Weighted Anderson clusters for a spin-(½, 1) Heisenberg strip with two sites and one pentagon per cell

Each cell n ∈ ℤ has spins aₙ and bₙ of lengths ½ and 1 (ħ = 1), and

H = Σₙ [aₙ·bₙ − 0.5 aₙ·aₙ₊₁ + bₙ·bₙ₊₂].

Bound the ground-state energy per cell, e, by sharing each coupling among its copies in a finite cluster, equally and then optimally.

Gaps come from the printed, rounded bounds.

If the translates of K add up to H, then e is at least K's lowest level. All bounds are verified and rounded outwards. On the consecutive sites b₁, a₂, b₂, a₃, b₃ (written b₁…b₃), equal shares give

K = (1/2) (a₂·b₂ + a₃·b₃) − (1/2) a₂·a₃ + b₁·b₃.

For total spin 0, with b₁ + a₂ and b₁ + a₂ + b₂ of lengths (½, ½), (3/2, ½), (½, 3/2) or (3/2, 3/2), the matrix is [[7/72, 5√2/9, 7√2/18, √10/18], [5√2/9, −151/72, −1/18, 5√5/18], [7√2/18, −1/18, −73/72, 4√5/9], [√10/18, 5√5/18, 4√5/9, −71/72]]. The sectors of K begin at −2.7481 for total spin 0 (4 multiplets), −2.653 for 1 (9), −2.002 for 2 (8), −0.796 for 3 (4) and 1.375 for 4 (1). So e ≥ −2.749.

The lowest multiplet has ⟨a₂·b₂⟩ = −1.00 and ⟨a₃·b₃⟩ = −0.49. To first order, moving part of a positive coupling to a copy with a higher mean raises the level. Optimizing and rounding gives

K = a₃·b₃ − 0.5 a₂·a₃ + b₁·b₃.

For total spin 0, with b₁ + a₂ and b₁ + a₂ + b₂ of lengths (½, ½), (3/2, ½), (½, 3/2) or (3/2, 3/2), the matrix is [[−41/72, 7√2/18, 7√2/18, √10/18], [7√2/18, −157/72, −1/18, 5√5/18], [7√2/18, −1/18, −49/72, 5√5/18], [√10/18, 5√5/18, 5√5/18, −41/72]]. The sectors of K begin at −2.582 for total spin 0, −2.582 for 1, −2.582 for 2, −1.098 for 3 and 1.375 for 4. The lowest is a root of 512λ³ + 1472λ² + 216λ − 443. So e ≥ −2.582. These shares leave b₂ out altogether.

Matrix-product states of bond dimension χ give e ≤ −1.704 (χ = 2), −1.925 (χ = 4), −1.988 (χ = 8), −2.008 (χ = 16), −2.021 (χ = 32) and −2.024 (χ = 48). For 9 of the 12 clusters tried, picked by their results, the table has the lower bound with equal shares, that level's total spin, and the bound with optimized shares. A gap is the distance to −2.024 as a fraction of |e| ≈ 2.024.

cluster | spins | states | equal shares | total spin | gap | optimized | gap | time
b₁…b₃ | 5 | 108 | −2.749 | 0 | 36% | −2.582 | 28% | 0.03 s
a₁…b₃ | 6 | 216 | −2.582 | ½ | 28% | −2.508 | 24% | 0.03 s
a₁…a₄ | 7 | 432 | −2.602 | 0 | 29% | −2.508 | 24% | 0.1 s
a₁…b₄ | 8 | 1296 | −2.510 | 0 | 24% | −2.506 | 24% | 0.2 s
b₁…a₅ | 8 | 1296 | −2.538 | 1 | 25% | −2.508 | 24% | 0.2 s
a₁…a₅ | 9 | 2592 | −2.517 | ½ | 24% | −2.506 | 24% | 0.3 s
b₁…b₅ | 9 | 3888 | −2.316 | 1 | 14% | −2.172 | 7.3% | 0.5 s
a₁…b₅ | 10 | 7776 | −2.315 | ½ | 14% | −2.161 | 6.8% | 2 s
a₁…a₆ | 11 | 15552 | −2.332 | 0 | 15% | −2.161 | 6.8% | 4 s

So −2.161 ≤ e ≤ −2.024. The lower bound comes from the row a₁…b₅, by a separate certificate that is not printed. On b₁…a₅ optimizing gains 0.030. With the rest kept equal, reweighting aₙ·bₙ and bₙ·bₙ₊₂ alone recovers 76% of the unrounded gain; aₙ·aₙ₊₁ alone, 29% (separate gains need not add up).

On a₁…b₅, the rounded shares below, listed from left to right, prove e ≥ −2.166. This cluster's −2.161 in the table above uses the shares before rounding. At the optimum, some state of the lowest level gives all copies of a term one mean. The means are uncertified.

term | copies' means at equal shares | new shares | common mean at the optimum | trial state
aₙ·bₙ | −0.91, −0.87, −0.56, −0.87, −0.91 | 0.11, 0.01, 0.76, 0.01, 0.11 | −0.819 | −0.834
aₙ·aₙ₊₁ | 0.05, 0.02, 0.02, 0.05 | −0.11, −0.14, −0.13, −0.12 | 0.066 | 0.026
bₙ·bₙ₊₂ | −1.40, −1.61, −1.40 | 0.5, 0, 0.5 | −1.309 | −1.178

Periodic rings have the uncertified energies per cell −1.9233 for 5 cells (above [−2.161, −2.024]) and −1.6365 for 6 (above).

With coupling J on aₙ·bₙ and bₙ·bₙ₊₂, the cluster b₁…b₃ has these rounded best shares. The upper bounds use χ ≤ 16.

J | equal-share bound | shares of aₙ·bₙ | e ≥ | e ≤
0.25 | −0.776 | 0, 0.25 | −0.725 | −0.525
0.5 | −1.432 | 0, 0.5 | −1.340 | −1.014
1.5 | −4.067 | 0, 1.5 | −3.829 | −3.005
2 | −5.387 | 0, 2 | −5.077 | −4.011